How much charge puts PH¹⁵⁺'s 1sσ level at −1250/9?

An electron in ℝ³ has H = −½Δ − λ(15/r_A + 1/r_B) in atomic units, with A and B fixed 0.3 apart. 1sσ is the lowest level with axial angular momentum 0. We enclose the coupling λ at which its energy is −1250/9.

Bounds are rounded outwards (lower ones down, upper ones up), and the denominator ⟨P·WP⟩ is rounded down. Gaps come from the printed bounds.

Put ξ = (r_A+r_B)/0.3, η = (r_B−r_A)/0.3 and ψ = e^(−2.5ξ)P(ξ,η). Times 2r_Ar_B, the equation becomes LP = λWP, with W = 4.8ξ + 4.2η ≥ 0.6 and
LP = −(ξ²−1)(P_ξξ − 5P_ξ) − 2ξ(P_ξ − 2.5P) − (1−η²)(P_ηη − 6.25P) + 2ηP_η.
L is symmetric for the weight e^(−5ξ), under which ξ and η are independent, with ⟨ξ⟩ = 6/5, ⟨ξ²⟩ = 37/25, ⟨η²⟩ = 1/3, ⟨η⁴⟩ = 1/5, ⟨η⁶⟩ = 1/7, ⟨η⁸⟩ = 1/9, ⟨η¹⁰⟩ = 1/11 and ⟨η¹²⟩ = 1/13.

λ is the lowest eigenvalue of this problem, and Temple's bound needs a floor ρ under the second. The values of 1/λ are the eigenvalues of the attraction relative to −½Δ + 1250/9. For one charge Z they are (3/50)Z times 1 (once), 1/2, 1/3, …, from hydrogen's levels at m = 0. By Weyl's inequality, the sum's second is at most A's second plus B's first. So 1/λ₂ ≤ (9/10)(1/2) + (3/50)(1), and ρ = 100/51 will do. Adding the two top ones already gives λ ≥ 25/24.

L acts as
L(1) = 6.25 + 5ξ − 6.25η²,
L(η) = 8.25η + 5ξη − 6.25η³,
L(η²) = −2 + 12.25η² + 5ξη² − 6.25η⁴,
L(η³) = −6η + 18.25η³ + 5ξη³ − 6.25η⁵,
L(η⁴) = −12η² + 26.25η⁴ + 5ξη⁴ − 6.25η⁶,
so P = 1 + 3η + 4η² + 3η³ + η⁴ has LP = −1.75 + 5ξ + 6.75η + 15ξη + 30.75η² + 20ξη² + 36η³ + 15ξη³ + 1.25η⁴ + 5ξη⁴ − 18.75η⁵ − 6.25η⁶ and WP = 4.8ξ + 4.2η + 14.4ξη + 12.6η² + 19.2ξη² + 16.8η³ + 14.4ξη³ + 12.6η⁴ + 4.8ξη⁴ + 4.2η⁵.
Then ⟨P·LP⟩/⟨P·WP⟩ ≈ 163.655/148.900, the mean, is between 1.099 and 1.0991, so λ ≤ 1.0991. The residual f = LP − 1.1WP is
−1.75 − 0.28ξ + 2.13η − 0.84ξη + 16.89η² − 1.12ξη² + 17.52η³ − 0.84ξη³ − 12.61η⁴ − 0.28ξη⁴ − 23.37η⁵ − 6.25η⁶.
Averaged over η, f² is about 7.786 − 3.011ξ + 1.286ξ², and its exact coefficients give ⟨f²⟩ ≤ 6.08. The variance is at most ⟨f²/W⟩/⟨P·WP⟩, and W ≥ 0.6 puts that under 6.08/(0.6×148.900) ≤ 0.0681. Temple's bound, mean − variance/(ρ − mean), is λ ≥ 1.099 − 0.0681/(100/51 − 1.0991) ≥ 1.019, still short of 25/24.

Goerisch's device recovers what W ≥ 0.6 wastes: for any polynomial w, ⟨f²/W⟩ ≤ 2⟨fw⟩ − ⟨Ww²⟩ + ⟨(f−Ww)²⟩/0.6. From 10.2 at w = 0, the best w of degrees (0,1) in ξ and η gives 9.66 (λ ≥ 1.0237), (1,2) gives 8.04 (λ ≥ 1.0363), (1,4) gives 1.04 (λ ≥ 1.0908), (2,6) gives 0.809 (λ ≥ 1.0926) and (4,8) gives 0.806 (λ ≥ 1.0927).

At w = 0, dropping any term but the 1 from 1 + 3η + 4η² + 3η³ + η⁴ leaves only λ ≤ 1.24 without 3η, only λ ≤ 1.30 without 4η², only λ ≤ 1.17 without 3η³ and [0.86, 1.11] without η⁴.

Lehmann's method maximizes Temple's bound over all P of given degrees in ξ and η, still with ρ = 100/51. The small w has the same degrees as P, and the large w, which the gap refers to, one more in ξ and two more in η. Each row raises whichever degree turns out to help more.
degrees | λ ≥ (small w) | λ ≥ (large w) | λ ≤ | gap/λ | time
(0,0) | none | none | 1.766 | – | 2 ms
(0,1) | none | 0.945 | 1.262 | 29% | 3 ms
(0,2) | 0.962 | 1.070 | 1.129 | 5.4% | 5 ms
(0,3) | 1.071 | 1.089 | 1.101 | 1.1% | 8 ms
(0,4) | 1.0913 | 1.0949 | 1.0968 | 0.17% | 9 ms
(0,5) | 1.09533 | 1.09620 | 1.09643 | 0.021% | 10 ms
(0,6) | 1.095798 | 1.096345 | 1.096405 | 0.0055% | 10 ms
(1,6) | 1.096341 | 1.096368 | 1.096380 | 0.0011% | 50 ms
(1,7) | 1.0963637 | 1.0963768 | 1.0963788 | 0.00018% | 70 ms

By scaling, charges 15 and 1 at the distance 0.3λ have the energy (−1250/9)/λ². By the virial theorem, distance times energy falls as they part, so PH¹⁵⁺ at 0.3 has 1sσ above (−1250/9)/1.096376 ≥ −126.7.